BeB⁸⁺ at a bond length of 1, 3pπ state: a lower bound for an excited state, by cutting at its nodes

An electron moves around two fixed nuclei on the z axis: A, of charge 5, at z = −0.5, and B, of charge 4, at z = 0.5. The boron nucleus is A, not B. The electron's distances are a from A and b from B. In atomic units, without the constant Coulomb energy between A and B,
  H = −∇²/2 + V, with V = −5/a − 4/b.
Use the prolate spheroidal coordinates λ = a + b and μ = a − b, and let p = λ² − μ², so that λ ≥ 1, −1 ≤ μ ≤ 1 and V = 2μ/p − 18λ/p. The eigenfunctions with angular momentum 1 about the axis can be taken to be (x + iy) times a function of λ times a function of μ. E is the energy of the one with one node in λ and no nodes in μ, named here by its united-atom limit. Numerically, E ≈ −3.46265 (computed). The task is to prove E ≥ −3.467 without a basis set.

With the factor x + iy taken out, 0.5p(H + 3.467) acts as the sum of
  L = −(λ² − 1)∂²/∂λ² − 4λ∂/∂λ + 1.7335λ² − 9λ and
  M = −(1 − μ²)∂²/∂μ² + 4μ∂/∂μ + μ − 1.7335μ².
Let F be L's eigenvalue with one node, and G be M's with no nodes. If −3.467 is replaced by a higher energy, F + G falls, because p > 0, and it vanishes at E. So the claim is that F + G ≥ 0. Numerically F ≈ 0.4364 and G ≈ −0.4207, so the two lower bounds can afford to lose 0.0157 between them.

To bound an eigenvalue with n nodes, cut the range at any n points. Vanishing there is n conditions, so by the min–max principle the eigenvalue is at least the lowest of the pieces' own lowest eigenvalues, for functions that vanish at the cuts. Nothing is lost if the cuts are at the true nodes. By Barta's inequality, a piece's lowest eigenvalue is at least the infimum of w = Lφ/φ, or Mφ/φ, for any smooth φ that is positive inside it. Take φ to be exp(−S) times a factor that vanishes at the cuts, with separate coefficients in S on each piece. Each round works on one variable, and first tries moving its cuts, if any are free to move. If there are none, or that wins back too little of the loss, it adds a term instead. The terms to try are drawn at random from a short list, with some constants sized from the computed mean of λ on its outermost piece. They are judged by the total over the pieces, since moving the cuts can share out a gain. Optimized values are only computed. The losses come from the printed numbers, as does the final percentage, which is rounded up.

A hydrogen-like 3p orbital with this energy has its radial node at r ≈ 0.760. At that distance from the axis in the midplane, λ = √(1 + 4r²), so first cut at λ = 1.8. With only λ in S, some piece has no bound (computed), so include ln(λ) too.
On 1 ≤ λ ≤ 1.8, with φ = (1.8 − λ) exp(−αλ − β ln(λ)),
  w = −β(λ² − 1)/λ² + 4β + (4α − 9)λ + 1.7335λ² − 2β(λ² − 1)/(λ(1.8 − λ)) − 2α(λ² − 1)/(1.8 − λ) + 4λ/(1.8 − λ) − (β/λ + α)²(λ² − 1).
The best choice is α ≈ 1.63 and β ≈ −0.116, for which inf w ≈ 3.8.
On λ ≥ 1.8, with φ = (λ − 1.8) exp(−αλ − β ln(λ)),
  w = −β(λ² − 1)/λ² + 4β + (4α − 9)λ + 1.7335λ² + 2β(λ² − 1)/(λ(λ − 1.8)) + 2α(λ² − 1)/(λ − 1.8) − 4λ/(λ − 1.8) − (β/λ + α)²(λ² − 1).
The best choice is α ≈ 0.964 and β ≈ 1.16, for which inf w ≈ −3.2.

μ needs no cut.
On −1 ≤ μ ≤ 1, with φ = exp(−αμ),
  w = −α²(1 − μ²) + (1 − 4α)μ − 1.7335μ².
The best choice is α ≈ 0.250, for which inf w ≈ −1.73.

Round 1. The bounds lose 3.6 on F and 1.3 on G, so work on F. The lowest piece is λ ≥ 1.8. A piece's level rises as it shrinks, so adjust the cut numerically, towards equal bounds. Rounded, the new cut is at λ = 2.1707, and inf w on the pieces is 0.4161 and 0.4165.

Round 2. The bounds lose 0.020 on F and 1.3 on G, so work on G. The best S is about 0.25μ, for which w is −1.4, −0.5, −0.1, −0.3 and −1.1 at μ = −0.9, −0.5, 0, 0.4 and 0.8. Try another term in S:
  term | inf w
  μ⁶ | −1.002
  1/(2 + μ) | −0.772
  ln(2 − μ) | −0.541
  μ⁴ | −0.798
  ln(2 + μ) | −0.653
Keep ln(2 − μ), so that S = αμ + β ln(2 − μ).

Round 3. The bounds lose 0.020 on F and 0.12 on G, so work on G. The best S is about 1.115μ + 1.7 ln(2 − μ), for which w is −0.49, −0.41, −0.50, −0.52 and 0.20 at μ = −0.9, −0.5, 0, 0.4 and 0.8. Try another term in S:
  term | inf w
  μ³ | −0.4537
  μ² | −0.4315
  1/(2 + μ) | −0.4664
  μ⁶ | −0.5085
Keep μ², so that S = αμ + β ln(2 − μ) + γμ².

Round 4. The bounds lose 0.020 on F and 0.011 on G, so work on F. An attempt to move the cut gains little. The piece whose bound is furthest below its own computed level is λ ≥ 2.1707, where the best S is about 1.29397λ − 0.27 ln(λ), for which w is 0.497, 0.451, 0.424, 1.233 and 7.175 at λ = 2.3, 3, 4.4, 8 and 15.1. Try another term in S:
  term | inf w on each piece
  1/λ | 0.4280, 0.4459
  1/(1 + λ) | 0.4271, 0.4336
  1/(5 + λ) | 0.4272, 0.4460
  ln(5 + λ) | 0.4267, 0.4329
  λ³ | 0.4245, 0.4165
On the unbounded piece, λ² or λ³ would send w to −∞, so neither is ever used there, and the last entry in such a row is just the old bound.
Keep 1/λ, which has the highest total, so that S = αλ + β ln(λ) + γ/λ.

Round 5. The bounds lose 0.0084 on F and 0.011 on G, so work on G. The best S is about 0.4195μ + 0.28 ln(2 − μ) − 0.136μ², for which w is −0.379, −0.431, −0.420, −0.430 and −0.377 at μ = −0.9, −0.5, 0, 0.4 and 0.8. Try another term in S:
  term | inf w
  μ⁶ | −0.4280
  ln(2 + μ) | −0.4247
  μ³ | −0.4218
Keep μ³, so that S = αμ + β ln(2 − μ) + γμ² + δμ³.

The bounds are now about 0.4280 and −0.4218, whose sum is safely positive. So it is enough to prove F ≥ 0.425 and G ≥ −0.425. On each piece, try subsets of the terms, and keep the fewest that leave room for rounding. Round their coefficients one at a time, optimizing the rest again. With these rounded coefficients, each piece's inequality is one for a polynomial on an interval, and is proved by Bernstein subdivision:
  1 ≤ λ ≤ 2.1707: φ = (2.1707 − λ) exp(−S) with S = 1.294λ − 0.314 ln(λ) − 0.09/λ gives w ≥ 0.425
  λ ≥ 2.1707: φ = (λ − 2.1707) exp(−S) with S = 1.315λ − 0.4 ln(λ) − 0.2/λ gives w ≥ 0.425
  −1 ≤ μ ≤ 1: φ = exp(−S) with S = 0.19μ − 0.18 ln(2 − μ) − 0.194μ² − 0.02μ³ gives w ≥ −0.425
Hence F + G ≥ 0, and E ≥ −3.467, which is within 0.13% of the computed E.